A waveguide of width 4 with one bulge

x | 0 | 6 | 12 | 16 | 19 | 22
ceiling | 4 | 3 | 6 | 9 | 10 | 5
floor | 0 | 1 | 2 | 3 | 2 | 1

Two hard walls run straight between these heights, and level beyond them. Bound the eigenvalues λₙ of −∇² below the continuum.

Bounds are rounded outwards (lower ones down, upper ones up), and all levels with the potential V are rounded down. Gaps and percentages come from the printed numbers.

The continuum's edge is π²/16 = 0.6168503. A cross-section of width w costs at least V = π²/w², so the lowest level of −f″ + Vf is a lower bound. Trial states f(x) times the local transverse ground state instead see W = V + (π²(a² + ab + b²)/3 + (a − b)²/4)/w², where a and b are the floor's and ceiling's slopes. So every level of −f″ + Wf is an upper bound (Born–Huang).

x | w | a, b | Ww²
0 to 6 | 4 to 2 | 1/6, −1/6 | 109π²/108 + 1/36 = 9.989
6 to 12 | 2 to 4 | 1/6, 1/2 | 121π²/108 + 1/36 = 11.09
12 to 16 | 4 to 6 | 1/4, 3/4 | 61π²/48 + 1/16 = 12.61
16 to 19 | 6 to 8 | −1/3, 1/3 | 28π²/27 + 1/9 = 10.35
19 to 22 | 8 to 4 | −1/3, −5/3 | 58π²/27 + 4/9 = 21.65

At the energy edge − κ², the solution that decays on the left starts with f′/f = κ. By Sturm, a level lies lower exactly if f has a node or ends with f′/f < −κ. In unit steps, integrate with each step's least V at κ = 0.59, and with its largest W at κ = 0.42. The integration carries unrounded values.

to x | w there | least V | f′/f | largest W | f′/f
1 | 11/3 | 0.617 | 0.590 | 0.743 | 0.503
2 | 10/3 | 0.734 | 0.657 | 0.899 | 0.627
3 | 3 | 0.888 | 0.758 | 1.110 | 0.777
4 | 8/3 | 1.097 | 0.883 | 1.405 | 0.950
5 | 7/3 | 1.388 | 1.035 | 1.835 | 1.157
6 | 2 | 1.813 | 1.224 | 2.497 | 1.417
7 | 7/3 | 1.813 | 1.241 | 2.771 | 1.521
8 | 8/3 | 1.388 | 1.078 | 2.036 | 1.282
9 | 3 | 1.097 | 0.935 | 1.559 | 1.082
10 | 10/3 | 0.888 | 0.816 | 1.232 | 0.919
11 | 11/3 | 0.734 | 0.714 | 0.998 | 0.782
12 | 4 | 0.617 | 0.626 | 0.825 | 0.663
13 | 9/2 | 0.487 | 0.524 | 0.788 | 0.611
14 | 5 | 0.395 | 0.429 | 0.622 | 0.497
15 | 11/2 | 0.326 | 0.342 | 0.504 | 0.376
16 | 6 | 0.274 | 0.259 | 0.417 | 0.255
17 | 20/3 | 0.222 | 0.167 | 0.287 | 0.074
18 | 22/3 | 0.184 | 0.068 | 0.233 | −0.138
19 | 8 | 0.154 | −0.048 | 0.192 | −0.482
20 | 20/3 | 0.154 | −0.176 | 0.487 | −0.830
21 | 16/3 | 0.222 | −0.272 | 0.761 | −2.168
22 | 4 | 0.347 | −0.266 | 1.353 | node

The first ends above −0.59 with no node, so no level is below 0.2687. The second has a node, so λ₁ ≤ 0.4405. These and finer steps give these levels, where with V only the first is a bound:

step | levels with V | with W
1 | 0.2812, 0.5099 | 0.4325
1/4 | 0.3006, 0.5390 | 0.3994
1/32 | 0.3071, 0.5484 | 0.3910

Cutting off a lead 1.5 widths down with a Robin wall of coefficient κ leaves a tail that costs at least its threshold minus κ². So λₙ is at least the smaller of that and the cut region's n-th level, which finite elements bound by Lehmann–Goerisch. The same functions, with tails that decay at the rate κ, give upper bounds. Binding is the edge minus the upper bound.

n | κ | lower | upper | binding/edge | gap/binding
1 | 0.4963 | 0.370446 | 0.370447 | 39.9% | 0.00041%

Neumann cuts at x = 0 and 22 leave level 2 at or above 0.6234, so exactly one level lies below the edge. Of the binding energy of λ₁, in steps of 1/32, V gives 126%, and W gives 92%. The stepped V also has one spurious level.